Intermediate Hamiltonians for a sum of two powers

In the continuum in three dimensions, H = −∇² + V(r) (ħ = 1, mass ½), with V(r) = r⁴ + 15√r. Bound the lowest level E with ℓ = 0 and with ℓ = 1, by splitting off a solvable harmonic Hamiltonian H₀ and projecting the rest on N functions. Errors, in brackets, are relative to the kinetic energy.

Bounds are rounded outwards (lower ones down, upper ones up). Errors come from the printed numbers.

Write H = H₀ + W with W > 0. By Cauchy–Schwarz, W ≥ Σ|i⟩(B⁻¹)ᵢⱼ⟨j| for any N functions, where Bᵢⱼ = ⟨i|1/W|j⟩. Bazley takes H₀'s lowest eigenstates, so the levels are bounded below by those of an N×N matrix, but capped at the first level of H₀ that is left out. Ritz's upper bound uses ⟨i|W|j⟩ in place of B⁻¹. Integrals and eigenvalues are enclosed in interval arithmetic, and errors are measured from the middle of a validated node count's interval. The tables give that matrix's lowest eigenvalue, the cap, and the resulting bounds.

For ℓ = 0, 16.67933 < E < 16.67934, with a kinetic energy near 4.08, and the next level is between 26.66353 and 26.66354, with a kinetic energy near 9.15. The base potential 6.25r² leaves W = 15√r − 6.25r² + r⁴. H₀'s levels begin 7.5, 17.5 and 27.5, and its first two reduced radial functions are r e^(−5r²/4) and (1 − 5r²/3)r e^(−5r²/4). In the first, ⟨1/W⟩ ≈ 0.1098905, whose inverse 9.09997 replaces ⟨W⟩ ≈ 9.22104. For N = 2, with normalized functions, B ≈ [[0.1098905, 0.006526550], [0.006526550, 0.1107887]] and B⁻¹ ≈ [[9.13192, −0.537960], [−0.537960, 9.05788]].
N | matrix's lowest | cap | lower | Ritz | lower, next level
1 | 16.59997 | 17.5 | 16.599 (2.0%) | 16.722 (1.0%) | 17.50 (100%)
2 | 16.6028 | 27.5 | 16.602 (1.9%) | 16.702 (0.56%) | 26.586 (0.85%)
3 | 16.6196 | 37.5 | 16.619 (1.5%) | 16.693 (0.33%) | 26.591 (0.79%)
4 | 16.6413 | 47.5 | 16.641 (0.94%) | 16.6850 (0.14%) | 26.592 (0.78%)
6 | 16.6607 | 67.5 | 16.660 (0.47%) | 16.6810 (0.041%) | 26.630 (0.37%)

Lowering the base to 6.25r² − 15 makes W more nearly constant, but lowers the caps. In its lowest state, ⟨1/W⟩ ≈ 0.0413485, whose inverse 24.1847 replaces ⟨W⟩ ≈ 24.22104. For N = 2, with normalized functions, B ≈ [[0.041348463, 0.00080608984], [0.00080608984, 0.041420349]] and B⁻¹ ≈ [[24.19387, −0.4708419], [−0.4708419, 24.15189]].
N | matrix's lowest | cap | lower | Ritz | lower, next level
1 | 16.68470 | 2.5 | 2.5 (348%) | 16.722 (1.0%) | 2.5 (264%)
2 | 16.67166 | 12.5 | 12.50 (102%) | 16.702 (0.56%) | 12.5 (155%)
3 | 16.66983 | 22.5 | 16.6698 (0.23%) | 16.693 (0.33%) | 22.50 (46%)
4 | 16.67174 | 32.5 | 16.6717 (0.19%) | 16.6850 (0.14%) | 26.651 (0.14%)
6 | 16.67506 | 52.5 | 16.6750 (0.11%) | 16.6810 (0.041%) | 26.6562 (0.080%)
The cap sets the lower bound on E at N = 1 and 2.
The lowered base gives the better lower bound on E at N = 3, 4 and 6.

For ℓ = 1, 22.07756 < E < 22.07757, with a kinetic energy near 6.33, and the next level is between 32.15863 and 32.15864, with a kinetic energy near 12.2. The base potential 4r² leaves W = 15√r − 4r² + r⁴. H₀'s levels begin 10, 18 and 26, and its first two reduced radial functions are r²e^(−r²) and (1 − 4r²/5)r²e^(−r²). In the first, ⟨1/W⟩ ≈ 0.0822067, whose inverse 12.1645 replaces ⟨W⟩ ≈ 12.4484. For N = 2, with normalized functions, B ≈ [[0.08220672, 0.01118884], [0.01118884, 0.07120653]] and B⁻¹ ≈ [[12.4303, −1.95320], [−1.95320, 14.3506]].
N | matrix's lowest | cap | lower | Ritz | lower, next level
1 | 22.1645 | 18 | 18.00 (64%) | 22.45 (5.9%) | 18.0 (116%)
2 | 22.0596 | 26 | 22.059 (0.29%) | 22.095 (0.28%) | 26.0 (50%)
3 | 22.0637 | 34 | 22.063 (0.23%) | 22.0833 (0.091%) | 32.124 (0.28%)
4 | 22.0668 | 42 | 22.066 (0.18%) | 22.0814 (0.061%) | 32.135 (0.19%)
6 | 22.07322 | 58 | 22.0732 (0.069%) | 22.0786 (0.016%) | 32.142 (0.14%)
The cap sets the lower bound on E at N = 1.

Lowering the base to 4r² − 12 makes W more nearly constant, but lowers the caps. In its lowest state, ⟨1/W⟩ ≈ 0.0411619, whose inverse 24.2943 replaces ⟨W⟩ ≈ 24.4484. For N = 2, with normalized functions, B ≈ [[0.0411619, 0.00301824], [0.00301824, 0.0374923]] and B⁻¹ ≈ [[24.4386, −1.96738], [−1.96738, 26.8305]].
N | matrix's lowest | cap | lower | Ritz | lower, next level
1 | 22.294 | 6 | 6.0 (254%) | 22.45 (5.9%) | 6.0 (214%)
2 | 22.07861 | 14 | 14.00 (128%) | 22.095 (0.28%) | 14.0 (149%)
3 | 22.07479 | 22 | 22.000 (1.2%) | 22.0833 (0.091%) | 22.0 (83%)
4 | 22.07478 | 30 | 22.0747 (0.045%) | 22.0814 (0.061%) | 30.0 (18%)
6 | 22.07613 | 46 | 22.0761 (0.023%) | 22.0786 (0.016%) | 32.1537 (0.040%)
The cap sets the lower bound on E at N = 1, 2 and 3.
The lowered base gives the better lower bound on E at N = 4 and 6.